Quantum Max Cut on a graph with 7 vertices and 15 edges

On 7 qubits, hᵢⱼ = (1 − SWAPᵢⱼ)/2 projects on a singlet. Bound the top eigenvalue λ of Σ hᵢⱼ over the 15 edges 1–2, 1–3, 1–5, 2–3, 2–4, 2–7, 3–4, 3–5, 3–6, 4–5, 4–6, 4–7, 5–6, 5–7, 6–7.

Bounds are rounded outwards (lower ones down, upper ones up). Percentages come from the printed bounds, and the share of λ that the matching achieves is rounded down.

Any state's score bounds λ from below. A maximum cut, {1,3,4,7} | {2,5,6}, misses 1–3, 3–4, 4–7, 5–6, and scores 11/2 as a product state. Singlets on the matching 2–7, 3–6, 4–5 leave 1/4 on the other edges, and score 3 + 12/4 = 6.

From above, a star of d edges has Σh ≤ (d+1)/2, so the positive parts of 2⟨h⟩ − 1 form a fractional matching. Its dual, yᵢ + yⱼ ≥ 1 with y = 1/2 on every vertex, gives λ ≤ (15 + 3.5)/2 = 9.25.

Squares of Hermitian operators are nonnegative, and expand by h² = h and {hᵢⱼ, hᵢₖ} = (hᵢⱼ + hᵢₖ − hⱼₖ)/2.
  (8 − 4(h₁₂ + h₁₃) − 5h₁₅)² = 64 − 30(h₁₂ + h₁₃) − 35h₁₅ − 8h₂₃ − 10(h₂₅ + h₃₅), weight 4
  (5 − 2(h₁₂ + h₂₃ + h₂₇) − 3h₂₄)² = 25 − 9(h₁₂ + h₂₃ + h₂₇) − 12h₂₄ − 2(h₁₃ + h₁₇ + h₃₇) − 3(h₁₄ + h₃₄ + h₄₇), weight 11
  (9 − 4(h₁₂ + h₂₃ + h₂₄ + h₂₇))² = 81 − 32(h₁₂ + h₂₃ + h₂₄ + h₂₇) − 8(h₁₃ + h₁₄ + h₁₇ + h₃₄ + h₃₇ + h₄₇), weight 2
  (9 − 4(h₁₃ + h₃₄ + h₃₆) − 3(h₂₃ + h₃₅))² = 81 − 28(h₁₃ + h₃₄ + h₃₆) − 22.5(h₂₃ + h₃₅) − 6(h₁₂ + h₁₅ + h₂₄ + h₂₆ + h₄₅ + h₅₆) − 8(h₁₄ + h₁₆ + h₄₆) − 4.5h₂₅, weight 4
  (7 − 3(h₂₄ + h₃₄ + h₄₅) − 4(h₄₆ + h₄₇))² = 49 − 12(h₂₄ + h₃₄ + h₄₅) − 14(h₄₆ + h₄₇) − 4.5(h₂₃ + h₂₅ + h₃₅) − 6(h₂₆ + h₂₇ + h₃₆ + h₃₇ + h₅₆ + h₅₇) − 8h₆₇, weight 4
  (8 − 4(h₁₅ + h₄₅) − 3(h₃₅ + h₅₇) − 2h₅₆)² = 64 − 24(h₁₅ + h₄₅) − 19.5(h₃₅ + h₅₇) − 14h₅₆ − 6(h₁₃ + h₁₇ + h₃₄ + h₄₇) − 8h₁₄ − 4(h₁₆ + h₄₆) − 3(h₃₆ + h₆₇) − 4.5h₃₇, weight 6
  (2 − (h₃₆ + h₄₆ + h₅₆ + h₆₇))² = 4 − 1.5(h₃₆ + h₄₆ + h₅₆ + h₆₇) − 0.5(h₃₄ + h₃₅ + h₃₇ + h₄₅ + h₄₇ + h₅₇), weight 91
  (2 − (h₂₇ + h₄₇ + h₅₇ + h₆₇))² = 4 − 1.5(h₂₇ + h₄₇ + h₅₇ + h₆₇) − 0.5(h₂₄ + h₂₅ + h₂₆ + h₄₅ + h₄₆ + h₅₆), weight 81
  (3 − 2(h₃₄ + h₃₆ + h₄₆))² = 9 − 6(h₃₄ + h₃₆ + h₄₆), weight 3
The weighted sum is ≥ 0, with constant 4×64 + 11×25 + 2×81 + 4×81 + 4×49 + 6×64 + 91×4 + 81×4 + 3×9 = 2312. Dropping non-edges, each coefficient of −h should reach 308:
  1–2: 4×30 + 11×9 + 2×32 + 4×6 = 307, short by 1
  1–3: 4×30 + 11×2 + 2×8 + 4×28 + 6×6 = 306, short by 2
  1–5: 4×35 + 4×6 + 6×24 = 308
  2–3: 4×8 + 11×9 + 2×32 + 4×22.5 + 4×4.5 = 303, short by 5
  2–4: 11×12 + 2×32 + 4×6 + 4×12 + 81×0.5 = 308.5
  2–7: 11×9 + 2×32 + 4×6 + 81×1.5 = 308.5
  3–4: 11×3 + 2×8 + 4×28 + 4×12 + 6×6 + 91×0.5 + 3×6 = 308.5
  3–5: 4×10 + 4×22.5 + 4×4.5 + 6×19.5 + 91×0.5 = 310.5
  3–6: 4×28 + 4×6 + 6×3 + 91×1.5 + 3×6 = 308.5
  4–5: 4×6 + 4×12 + 6×24 + 91×0.5 + 81×0.5 = 302, short by 6
  4–6: 4×8 + 4×14 + 6×4 + 91×1.5 + 81×0.5 + 3×6 = 307, short by 1
  4–7: 11×3 + 2×8 + 4×14 + 6×6 + 91×0.5 + 81×1.5 = 308
  5–6: 2×4×6 + 6×14 + 91×1.5 + 81×0.5 = 309
  5–7: 4×6 + 6×19.5 + 91×0.5 + 81×1.5 = 308
  6–7: 4×8 + 6×3 + 91×1.5 + 81×1.5 = 308
Since h ≤ 1, λ ≤ (2312 + 15)/308 < 7.5552.

Diagonalization certifies 7.04291 ≤ λ ≤ 7.04292. Measured from the lower end, the stars are 31% off and these squares 7.3%. At level k of a hierarchy, a semidefinite program finds the best sum of squares of degree-k polynomials in Paulis or swaps:
  Pauli level 1 (21 moments): λ ≤ 9.1796, 30% off
  swap level 1 (126 moments): λ ≤ 7.2153, 2.4% off
  Pauli level 2 (126 moments): λ ≤ 7.1754, 1.9% off
  swap level 2 (231 moments, 1 s): λ ≤ 7.04292, <0.001% off

Uncertified ⟨h⟩ at swap level 1 (in brackets, the top eigenstate): 0.60 (0.55) on 1–2, 0.39 (0.18) on 1–3, 0.70 (0.65) on 1–5, 0.40 (0.58) on 2–3, 0.55 (0.60) on 2–4, 0.60 (0.66) on 2–7, 0.43 (0.10) on 3–4, 0.27 (0.47) on 3–5, 0.71 (0.82) on 3–6, 0.66 (0.65) on 4–5, 0.26 (0.42) on 4–6, 0.26 (0.03) on 4–7, 0.22 (0.10) on 5–6, 0.43 (0.60) on 5–7, 0.73 (0.63) on 6–7. The relaxation puts 7.808 on the 21 pairs within {1…7}, where a total spin ≥ 1/2 allows (7 − 1)(7 + 3)/8 = 7.5. That constraint alone gives 7.0596, closing 90% of the gap. Summed before rounding, the relaxation puts 4.008 on 1–2, 1–3, 1–5, 2–3, 2–4, 3–4, 3–5, 4–5, whose top eigenvalue is ≈ 4.000. That constraint alone gains almost nothing.

Total spin 7/2 scores 0. For each lower total spin S, the top eigenvalue, and its bound from swap level 1 with ⟨hS²⟩ = S(S+1)⟨h⟩ imposed:
  S = 5/2, irrep [6,1], dimension 7 − 1 = 6: 3.370; bound 3.370
  S = 3/2, irrep [5,2], dimension 21 − 7 = 14: 5.722; bound 5.726
  S = 1/2, irrep [4,3], dimension 35 − 21 = 14: 7.043; bound 7.048
Only S = 1/2 has a bound reaching λ.

By the printed squares alone, the matching achieves 6/7.5552 ≥ 79.4% of λ.